Handy–Bessis bounds for a linear rotor in the potential 50 cos⁶θ, with M = 1

A linear rigid rotor at an angle θ to a field has H = J² + V, with V = 50 cos⁶θ, in units of its rotational constant. Its angular momentum about the field is M = 1, and J is not truncated. Bound the lowest level of this sector, E₀.

Bounds, including derived ones, are rounded outwards (lower ones down, upper ones up). Widths and widening factors come from the printed numbers.

Let z = cos θ, with a prime for d/dz. The lowest state has no node, so μₜ = ∫zᵗ Gψ dz, with G = (1 − z²)^(1/2), are the moments of a positive measure. For a test function Gh, (H − E)Gh = GR with
  R = (z² − 1)h″ + 4zh′ + (50z⁶ + 2 − E)h.
At E = E₀, ∫GRψ dz = 0. Taking h = zᵗ for even t gives
  50μₜ₊₆ + [(t + 1)(t + 2) − E]μₜ − t(t − 1)μₜ₋₂ = 0
With μ₀ = 1, in terms of E, μ₂ and μ₄,
  μ₆ = −0.04 + 0.02E
  μ₈ = 0.04 − 0.24μ₂ + 0.02Eμ₂
  μ₁₀ = 0.24μ₂ − 0.6μ₄ + 0.02Eμ₄
  μ₁₂ = (112 − 58E + E² + 1500μ₄)/2500
  μ₁₄ = (−292 + 58E + 1080μ₂ − 102Eμ₂ + E²μ₂)/2500

Their Hankel matrix must be positive, also when weighted by 1 − z². For instance,
  μ₂μ₆ − μ₄² = −0.04μ₂ + 0.02Eμ₂ − μ₄² ≥ 0
  μ₄μ₈ − μ₆² = (−4 + 4E − E² + 100μ₄ − 600μ₂μ₄ + 50Eμ₂μ₄)/2500 ≥ 0
Where that fails, some h has R > 0, which the integral above forbids at E₀. At E = 1.9,
  h = 1
  h′ = 0
  h″ = 0
  R = 50z⁶ + 0.1
R is positive for −1 < z < 1, term by term. As h > 0 too, the local energy E + R/h exceeds E, and E₀ > 1.9 (Barta).
At E = 3,
  h = z⁶ − 2z⁴ − 1.6z² + 3.1
  h′ = 6z⁵ − 8z³ − 3.2z
  h″ = 30z⁴ − 24z² − 3.2
  R = 50z¹² − 100z¹⁰ − 80z⁸ + 208z⁶ − 84z⁴ + 9.6z² + 0.1
R is positive for −1 < z < 1, with minimum 0.10 at z = 0. Also h > 0, so E₀ > 3.
At E = 4.3,
  h = z² − 1
  h′ = 2z
  h″ = 2
  R = 50z⁸ − 50z⁶ + 7.7z² + 0.3
R is positive for −1 < z < 1, with minimum 0.30 at z = 0. Here h < 0, so the local energy E + R/h is below E, and E₀ < 4.3.
At E = 3.4,
  h = z⁴ + 1.3z² − 1.88
  h′ = 4z³ + 2.6z
  h″ = 12z² + 2.6
  R = 50z¹⁰ + 65z⁸ − 94z⁶ + 26.6z⁴ − 0.82z² + 0.032
R is positive for −1 < z < 1, with minimum 0.025 at z ≈ ±0.130. Here h changes sign at z ≈ ±0.931. Kept only where h < 0, so that hR < 0, the test function is a trial state of energy below E, so E₀ < 3.4.
The table has the best bounds found as more moments are used, each with an exactly checked h. Diagonalization guides the search for E. The interval's width is relative to the first excitation energy in this sector, E₁ − E₀ ≈ 7.19.

moments up to | largest parity block | E₀ | width | seconds
z⁶ | 2 | [1.9, 52.3] | 7.0 | 0.04
z⁸ | 3 | [2.3, 4.0] | 0.24 | 0.03
z¹⁰ | 3 | [2.86, 3.38] | 0.072 | 0.03
z¹² | 4 | [3.05, 3.34] | 0.040 | 0.04
z¹⁴ | 4 | [3.210, 3.242] | 0.0045 | 0.05
z¹⁶ | 5 | [3.2142, 3.227] | 0.0018 | 0.06
z²⁰ | 6 | [3.21874, 3.21914] | 5.6×10⁻⁵ | 0.06
z²⁴ | 7 | [3.2189759, 3.2189821] | 8.6×10⁻⁷ | 0.06
z²⁸ | 8 | [3.21897835, 3.21897839] | 5.6×10⁻⁹ | 0.09

With moments up to z¹⁰: leaving out the matrix weighted by 1 − z² widens the interval to [2.3, 3.38], by a factor of 2.1.

Perturbation theory about the free rotor multiplies its lowest state by 1 + h₁ + h₂ + …, with
  h₁ = (−450z² − 375z⁴ − 350z⁶)/378
  h₂ = (1150920000z² + 1161802500z⁴ + 1151916500z⁶ + 1144560375z⁸ + 551558700z¹⁰ + 220720500z¹²)/858161304
Its partial sums, of the terms as rounded, compare with the best bounds on E₀ as follows.

order | energy term | sum | (sum − nearer bound)/(E₁ − E₀)
0 and 1 | 92/21 ≈ 4.38 | 4.38 | 0.16
2 | ≈ −2.68 | 1.70 | −0.21
3 | ≈ 3.47 | 5.17 | 0.27
4 | ≈ −4.23 | 0.94 | −0.32
5 | ≈ 4.51 | 5.45 | 0.31
6 | ≈ −3.77 | 1.68 | −0.21

Let E* be the lowest level for M = 2. With test functions (1 − z²) h,
  R = (z² − 1)h″ + 6zh′ + (50z⁶ + 6 − E)h
  50μₜ₊₆ + [(t + 2)(t + 3) − E]μₜ − t(t − 1)μₜ₋₂ = 0
  μ₆ = −0.12 + 0.02E
  μ₈ = 0.04 − 0.4μ₂ + 0.02Eμ₂
  μ₁₀ = 0.24μ₂ − 0.84μ₄ + 0.02Eμ₄
At E = 6.5,
  h = −z⁴ − 0.7z² + 2.6
  h′ = −4z³ − 1.4z
  h″ = −12z² − 1.4
  R = −50z¹⁰ − 35z⁸ + 130z⁶ − 35.5z⁴ + 2.55z² + 0.1
R is positive for −1 < z < 1, with minimum 0.10 at z = 0. Also h > 0, so E* > 6.5.
At E = 6.84,
  h = z⁴ + 0.6z² − 1.63
  h′ = 4z³ + 1.2z
  h″ = 12z² + 1.2
  R = 50z¹⁰ + 30z⁸ − 81.5z⁶ + 35.16z⁴ − 4.104z² + 0.1692
R is positive for −1 < z < 1, with minimum 0.026 at z ≈ ±0.281. Here h < 0, so the local energy E + R/h is below E, and E* < 6.84.
Moments up to z²⁸ put E* in [6.74070733, 6.74070736], and E* − E₀ in [3.52172894, 3.52172901].